The band edge of a layered potential

(a) A particle on the line has H = −d²/dx² + V (ħ²/2m = 1). V is periodic, and each period has layers of widths w = (1/2, 1/2, 1/4) and heights h = (0, 16, 3). Enclose the bottom E₀ of the spectrum.
(b) As in (a), with h = (0, 16, 8).

Bounds are rounded outwards (lower ones down, upper ones up), the free gap is rounded down, and the rank-one test's sum is rounded up. Percentages come from the rounded numbers as printed.

(a) The bottom belongs to a periodic function, and H ≥ V + W′ − W² for any W. The mean of V is μ = (8 + 3/4)/(5/4) = 7, an upper bound. With W′ = μ − V, W passes the interfaces at 0, 7/2, −1, 0 plus a constant, so centring it gives E₀ ≥ 7 − (9/4)² = 31/16 > 1.937.

On one period −d²/dx² ≥ Δ(1 − |1⟩⟨1|), with Δ ≤ 4π²/(Σw)², the free gap, and |1⟩ the normalized constant. By Cauchy–Schwarz, H ≥ E if E < Δ and Σw/(h + Δ − E) ≤ Σw/Δ. Here 64π²/25 > 25 = Δ, and E = 51/10 passes the rank-one test: 5/199 + 5/359 + 5/458 ≤ 0.049971 ≤ 1/20. So E₀ ≥ 51/10 = 5.1.

For an upper bound let g be periodic with mean zero and g″ = V − μ, so that ∫Vg = −∫g′². At depth t in each layer, the first-order correction is
  g = 21/80 + 11t/10 − 7t²/2: ∫g′² = 433/600, ∫g² = 1411/38400
  g = −1/16 − 12t/5 + 9t²/2: ∫g′² = 171/200, ∫g² = 577/12800
  g = −11/80 + 21t/10 − 2t²: ∫g′² = 793/1200, ∫g² = 391/76800
In all ∫g′² = 179/80, ∫g² = 89/1024 and ∫(V − μ)g² = 41/320. So 1 + (5/6)g gives E₀ ≤ 7 + (−1253/576 + 205/2304)/(5/4 + 2225/36864) < 5.408.

So 5.100 ≤ E₀ ≤ 5.408, a gap of 19% of the depth below V's mean (1.61). Numerically (uncertified) E₀ ≈ 5.3944. On the same scale the lower bounds 1.937 and 5.100 miss it by 215% and 18%, and the upper bounds 7.000 and 5.408 by 100% and 0.84%.

(b) The mean of V is μ = (8 + 2)/(5/4) = 8, an upper bound. With W′ = μ − V, W passes the interfaces at 0, 4, 0, 0 plus a constant, so centring it gives E₀ ≥ 8 − 2² = 4.

Here 64π²/25 > 25 = Δ, and E = 6 passes the rank-one test: 1/38 + 1/70 + 1/108 ≤ 0.04987 ≤ 1/20. So E₀ ≥ 6.

At depth t in each layer, the first-order correction is
  g = 1/5 + 8t/5 − 4t²: ∫g′² = 56/75, ∫g² = 1/25
  g = 4t² − 12t/5: ∫g′² = 56/75, ∫g² = 1/25
  g = 8t/5 − 1/5: ∫g′² = 16/25, ∫g² = 1/300
In all ∫g′² = 32/15, ∫g² = 1/12 and ∫(V − μ)g² = 0. So 1 + g gives E₀ ≤ 8 + (−32/15)/(5/4 + 1/12) = 32/5 = 6.4.

So 6.00 ≤ E₀ ≤ 6.40, a gap of 25% of the depth below V's mean (1.62). Numerically (uncertified) E₀ ≈ 6.383. On the same scale the lower bounds 4.00 and 6.00 miss it by 147% and 24%, and the upper bounds 8.00 and 6.40 by 100% and 1.0%.